A ground-state bootstrap for a spin-½ chain with XZ, ZX, X and Z terms

Each site n ∈ ℤ has a spin ½, with Pauli matrices Xₙ, Yₙ, Zₙ, and

H = Σₙ [−XₙZₙ₊₁ − ZₙXₙ₊₁ − Xₙ − Zₙ].

Without a trial state, bound ⟨XₙZₙ₊₂⟩ and the energy per site, e, in every translation-invariant ground state.

Bounds are rounded outwards (lower ones down, upper ones up). Widths and percentages come from the printed bounds.

A ground state is stationary and no local operator A can lower its energy, so ⟨[H, A]⟩ = 0 and ⟨A†[H, A]⟩ ≥ 0. Here

[H, Xₙ] = 2i(−Yₙ − Xₙ₋₁Yₙ − YₙXₙ₊₁),
[H, Yₙ] = 2i(Xₙ − Zₙ + Xₙ₋₁Xₙ − Zₙ₋₁Zₙ + XₙXₙ₊₁ − ZₙZₙ₊₁),
[H, Zₙ] = 2i(Yₙ + Zₙ₋₁Yₙ + YₙZₙ₊₁).

A semidefinite program over locally translation-invariant density matrices on three spins gives only ⟨XₙZₙ₊₂⟩ ≥ −1. Each line adds one equation, or the real part of one inequality, rescaled and with its strings translated to the origin. It was picked for its gain and brevity, from up to 12 violated ones tried at that step. Its value at the previous optimum and the program's new bound follow.
- A = X₁ + iY₁ − Z₁: ⟨X₁ + Z₁ − 2X₁X₂ − 4X₁Z₂ − 4Z₁X₂ − 2Z₁Z₂⟩ ≤ −4 (was 0.00), and now ⟨XₙZₙ₊₂⟩ ≥ −0.506.
- A = X₁Y₂: ⟨X₁ + X₁X₂ − X₁Z₂ − Y₁Y₂ + X₁X₂X₃ − X₁Y₂Y₃ − X₁Z₂Z₃⟩ = 0 (was −1.06), and now ⟨XₙZₙ₊₂⟩ ≥ −0.454.
- A = Z₁ − X₁Z₂ − iY₁Z₂: ⟨2X₁ + Z₁ + 7X₁Z₂ + Y₁Y₂ + Z₁Z₂ − 2Z₁Z₃ + X₁X₂Z₃ + Y₁Y₂Z₃ − 2Z₁X₂Z₃ + Z₁Z₂Z₃⟩ ≥ 4 (was 1.12), and now ⟨XₙZₙ₊₂⟩ ≥ −0.197.
- A = 2X₁ + iY₁ + iY₁X₂: ⟨10X₁ − 9Z₁ − 2X₁X₂ − 7X₁Z₂ − 11Z₁X₂ + 4X₁X₃ − 2X₁Z₂X₃ − 2Z₁X₂X₃⟩ ≤ −8 (was −3.38), and now ⟨XₙZₙ₊₂⟩ ≥ −0.121.

Starting afresh from ⟨XₙZₙ₊₂⟩ ≤ 1:
- A = 2Y₂ + 2iZ₂ − iX₁X₂: ⟨3X₁ − 5Z₁ + X₁X₂ + 8X₁Z₂ − 3Y₁Y₂ + 7Z₁X₂ − 2X₁X₃ + X₁X₂X₃ − X₁Y₂Y₃ + X₁Z₂Z₃⟩ ≥ 6 (was 0.00), and now ⟨XₙZₙ₊₂⟩ ≤ 0.844.
- A = X₁X₂ + Y₁Y₂ + Z₁Z₂: ⟨X₁Z₂ + Z₁X₂ − X₁Z₃ − Z₁X₃⟩ ≥ 0 (was −1.02), and now ⟨XₙZₙ₊₂⟩ ≤ 0.712.
- A = X₁Y₂ + iY₁Y₂ − Z₁Y₂: ⟨2X₁ + 2Z₁ − X₁X₂ + 2X₁Z₂ + 2Z₁X₂ − Z₁Z₂ − X₁X₂Z₃ − X₁Z₂X₃ − Z₁X₂Z₃ − Z₁Z₂X₃⟩ ≥ 2 (was 0.32), and now ⟨XₙZₙ₊₂⟩ ≤ 0.632.
- A = Z₁Y₂: ⟨Z₁ − Y₁Y₂ − Z₁X₂ + Z₁Z₂ − Z₁X₂X₃ − Z₁Y₂Y₃ + Z₁Z₂Z₃⟩ = 0 (was −0.51), and now ⟨XₙZₙ₊₂⟩ ≤ 0.621.

Starting afresh from e ≤ 1.562:
- A = 2Y₁ − iX₁X₂ + iZ₁Z₂: ⟨X₁ + Z₁ + 7X₁Z₂ − 4Y₁Y₂ + 7Z₁X₂ − 2X₁X₃ − 2Z₁Z₃⟩ ≥ 4 (was −12.18), and now e ≤ 0.337.
- A = X₁Y₂ + iY₁Y₂ − Z₁Y₂: ⟨2X₁ + 2Z₁ − X₁X₂ + 2X₁Z₂ + 2Z₁X₂ − Z₁Z₂ − X₁X₂Z₃ − X₁Z₂X₃ − Z₁X₂Z₃ − Z₁Z₂X₃⟩ ≥ 2 (was −0.05), and now e ≤ −0.135.
- A = Y₁Z₂: ⟨Z₁ − X₁Z₂ − Y₁Y₂ + Z₁Z₂ − X₁X₂Z₃ − Y₁Y₂Z₃ + Z₁Z₂Z₃⟩ = 0 (was −0.57), and now e ≤ −0.211.

The state may be averaged over complex conjugation and over the Pauli strings that commute with H, which settles many equations. With the remaining ones that fit the window (for single strings A within it), and the inequalities of all A on k adjacent spins, the bounds are as follows. Widths are those of e, relative to the estimate |e| ≈ 2.51817 from the trial state below.

spins | k | equations | ⟨XₙZₙ₊₂⟩ | e | width / |e| | time
3 | 2 | 7 | 0.273 to 0.562 | −2.539 to −2.391 | 5.9% | 0.08 s
4 | 3 | 22 | 0.401 to 0.462 | −2.5231 to −2.5136 | 0.38% | 0.8 s
5 | 3 | 94 | 0.4228 to 0.441 | −2.5194 to −2.5170 | 0.095% | 2 s
6 | 3 | 376 | 0.4288 to 0.4348 | −2.51849 to −2.51783 | 0.026% | 38 s

A matrix-product state of bond dimension 8 has ⟨XₙZₙ₊₂⟩ = 0.4318 and proves e ≤ −2.51817. On five spins:

conditions | ⟨XₙZₙ₊₂⟩
equations only | −0.511 to 0.568
equations, k = 1 | 0.127 to 0.473
equations, k = 2 | 0.378 to 0.442
equations, k = 3 | 0.4228 to 0.441
e ≤ −2.51817 only | 0.403 to 0.442
equations, k = 3, e ≤ −2.51817 | 0.4228 to 0.4323

The interval from commutators, of width 0.0182, is 2.1 times narrower than the one from the trial energy, of width 0.039. On five spins positivity alone gives e ≥ −2.5194, and commutators add nothing to these digits. Without a trial state, the best bounds are 0.4288 ≤ ⟨XₙZₙ₊₂⟩ ≤ 0.4348 and −2.51849 ≤ e ≤ −2.51783. They come from the first table's row for six spins. The programs' certificates are not printed.